26 electrons in a two-dimensional parabolic dot

N = 26 electrons have H = Σ½(pᵢ² + rᵢ²) + ΣV(rᵢⱼ) on ℝ², in oscillator units, with V = 1/r for each of 325 pair distances r. The ratio of the oscillator length to the effective Bohr radius is thus 1. E is the ground-state energy.

Bounds are rounded outwards (lower ones down, upper ones up), and the constants in the tangent and Onsager bounds in the safe direction. Gaps come from the printed numbers.

Filling shells gives 2 × 1 + 4 × 2 + 6 × 3 + 8 × 4 + 6 × 5 = 90 for V = 0, of which 89 is internal. Keeping fractions x of the internal kinetic energy and y of the trap leaves 89√(xy).

Tangent: convexity in r² gives 1/r ≥ 3/(2 × 3.45) − r²/(2 × 3.45³). Over 325 pairs that uses 26 × 1/3.45³ ≤ 0.63317 of the trap, so E ≥ 1 + 89√0.36683 + 487.5/3.45, at least 196.20.

Pairs: give them 0.15 of the kinetic energy and 0.7 of the trap, as 0.3p²/26 + 0.7r²/52 + 1/r each. Its levels are certified to be at least 0.4710 if even and 0.4721 if odd, and the Young diagram [2¹³] allows the most even pairs, (325 − 143)/2 = 91. So E ≥ 1 + 89√(0.85 × 0.3) + 91 × 0.4710 + 234 × 0.4721 ≥ 199.27. Giving them everything, as Hall and Post do, yields 189.18.

Onsager: centre a countercharge 26 on the centre of mass, ρ = 0, with surface density ∝ √(4.5² − ρ²). In the plane its potential is at least 19.5π(1 − ρ²/40.5)/4.5, and its self-energy is 202.8π/4.5. Spreading each electron on a sphere of radius 4.5/√78 costs at most √78/4.5. As field energy is positive, ΣV + 0.67228 × ½Σρᵢ² ≥ 1 × (212.371 − 51.028) up to rounding, so E ≥ 1 + 89√0.32772 + 161.343, at least 213.29.

From above, average the C(10, 6) determinants of least quanta at internal frequency Ω. By relative quanta q, with 1/r in units of √(πΩ/2):
q | pairs | ⟨1/r⟩ | product
0 | 3485/128 | 1 | 27.227
1 | 401/4 | 1/2 | 50.125
2 | 529/16 | 1/2 | 16.531
3 | 1329/16 | 3/8 | 31.148
4 | 1345/64 | 3/8 | 7.881
5 | 333/8 | 5/16 | 13.008
6 | 63/8 | 5/16 | 2.461
7 | 161/16 | 35/128 | 2.751
8 | 105/128 | 35/128 | 0.224
The sum is 151.356, so the energy is 1 + 44.5(Ω + 1/Ω) + 189.697√Ω, and Ω = 0.5 gives E ≤ 246.39.

Relative to the shift 246.39 − 90, the gaps are 32% for the tangent, 30% for pairs and 21% for Onsager, so 213.29 ≤ E ≤ 246.39.

For other N:
N | free | tangent point | tangent bound | radius | Onsager | Ω | upper
13 | 32 | 2.8 | 62.58 | 3.75 | 63.13 | 0.55 | 76.90
25 | 85 | 3.4 | 184.02 | 4.45 | 199.26 | 0.5 | 230.80
27 | 95 | 3.5 | 208.62 | 4.5 | 227.66 | 0.5 | 262.34
52 | 252 | 4.2 | 611.62 | 5.45 | 707.00 | 0.45 | 784.57